The ground-state spin of Cr₈ as a butterfly with four outer sites

All 8 sites are Cr³⁺ (s = 3/2). H = Σ J Sᵢ·Sⱼ over 13 bonds (model values, cm⁻¹):
J = 20 on 1–3, 1–4, 1–5, 1–6, 2–3, 2–4, 2–7, 2–8
J = 16 on 3–5, 3–7, 4–6, 4–8
J = 6 on 1–2
Without diagonalizing, which total spin from 0 to 12 has the least energy E(S)? M is the total Sᶻ.

Bounds are rounded outwards (lower ones down, upper ones up). Differences and the percentage come from the printed bounds.

Lieb–Mattis fails on the loop 1–2–3–1, with its 3 antiferromagnetic bonds. A best collinear state turns 3…8 down and frustrates 1–2, 3–5, 3–7, 4–6, 4–8, for an energy −517.5 + 2×157.5 = −202.5 and |M| = 6.

S(A) sums the spins on the sites A, and a ⊗ b → c gives the sizes of two spins and of their sum. In a coupled state Sᵢ acts as gᵢS(A) (projection theorem), with g = 1 at first. Joining A to B adds the energy K times the product S(A)·S(B), where K = Σ J gᵢgⱼ over the bonds between them:
  Align S(1,7,8) to 9/2: g = 1/3.
  Align S(2,5,6) to 9/2: g = 1/3.
  Align S(3,4) to 3: g = 1/2.
  S(2,5,6) with S(3,4), 9/2 ⊗ 3 → 9/2: product (24.75 − 24.75 − 12)/2 = −6, K = 2×20×(1/3)×(1/2) + 2×16×(1/3)×(1/2) = 12, energy −72; g scales by (24.75 − 6)/24.75 = 25/33 and 8/33.
  S(1,7,8) with S(2…6), 9/2 ⊗ 9/2 → 0: product (0 − 24.75 − 24.75)/2 = −24.75, K = 6×(25/99)×(1/3) + 2×20×(4/33)×(1/3) + 4×20×(25/99)×(1/3) + 2×16×(4/33)×(1/3) = 274/27, energy −1507/6.
So min E ≤ −72 − 1507/6 = −1939/6, with S = 0. A matrix-product state certifies E(0) ≤ −344.2. Any sector with a lower bound above that is out.

Split H − (101/2)M into solvable pieces, whose minima add up to a lower bound. M′ is a piece's own M:
  3 S₁·S(5,6) − (15/2)M′ is least at 3/2 ⊗ 3 → 3/2: 3×(−6) − (15/2)×(3/2) = −117/4; likewise S₂·S(7,8)
  (8/3) S₁·S(3,4,5,6) is least at 3/2 ⊗ 6 → 9/2: (8/3)×(−21/2) = −28; likewise S₂·S(3,4,7,8)
  (5/3) S₃·S(5,7) − (15/2)M′ is least at 3/2 ⊗ 3 → 7/2: (5/3)×0 − (15/2)×(7/2) = −105/4; likewise S₄·S(6,8)
  (3/2) S(1,2,3)² is least at spin 1/2: (3/2)×(3/4) = 9/8; likewise S(1,2,4)²
  (43/6) S(1,3,5)² − (43/2)M′ is least at spin 1/2: (43/6)×(3/4) − (43/2)×(1/2) = −43/8; likewise S(1,4,6)², S(2,3,7)² and S(2,4,8)²
Bonds in several pieces get their full J: 2×3 = 6 on 1–2; 43/3 + 3 + 8/3 = 20 on 1–3, 1–5; 43/3 + 5/3 = 16 on 3–5 (and bonds equivalent by symmetry). The pieces' fields total 2×43/2 + 15/2 = 101/2 on 1, 2, 3, 4; 43/2 + 2×15/2 = 73/2 on 5, 6, 7, 8. The field missing on single spins costs at most 4×14×(3/2) = 84. Subtract the squares' s(s+1) terms, 1425/4. The sum is −2×117/4 − 2×28 − 2×105/4 + 2×9/8 − 4×43/8 − 84 − 1425/4 = −1253/2, so at M = S, E(S) ≥ −1253/2 + (101/2)S. That reaches −344.2 at S ≈ 5.59, and excludes S ≥ 6.

A moment bound minimizes ⟨H⟩ requiring only ⟨O†O⟩ ≥ 0 for spin polynomials O of a given degree (at degree 3, scalars and vectors on connected sites), and that S² acts as S(S+1) in the moments used. Optimality adds two facts about a sector's lowest state: ⟨[H, Sᵢ·Sⱼ×Sₖ]⟩ = 0, and ⟨[O, [H, O]]⟩ ≥ 0 for O = Σ c Sᵢ·Sⱼ. Certified bounds on E(S) (costs are for S = 0), with a dash where one wasn't run:
S | multiplets | degree 1 (10 moments, <0.1 s) ≥ | degree 2 (128, <0.1 s) ≥ | + optimality (128, 0.1 s) ≥ | + degree 3 (645, 0.9 s) ≥ | trial ≤
0 | 364 | −435.31 | −358.42 | −355.81 | −348.34 | −344.20
1 | 1000 | −434.74 | −358.97 | −356.43 | −348.07 | −343.21
2 | 1400 | −429.56 | −356.07 | −353.38 | −343.83 | −337.49
3 | 1505 | −421.78 | −347.20 | −344.80 | −335.89 | –
4 | 1351 | −411.42 | −331.05 | – | – | –
5 | 1044 | −398.46 | −305.73 | – | – | –
The spins not listed are already excluded.

Degree 1 removes none; degree 2 removes S = 4 and 5; optimality removes none; degree 3 removes S = 2 and 3. E(0) is enclosed to 4.14 cm⁻¹ (1.2% of 344.2). The bounds don't decide between S = 0 and 1. The trial energy for S = 1 is 0.99 cm⁻¹ above that for 0, and E(1) is enclosed to 4.86. The collinear 6 is ruled out.

Uncertified, symmetrized ⟨Sᵢ·Sⱼ⟩ at S = 0 in the last relaxation (trial state in brackets), for one bond of each symmetry class: −1.06 (−1.00) on 1–2, −0.99 (−1.18) on 1–3, −2.05 (−2.07) on 1–5, −1.54 (−1.22) on 3–5.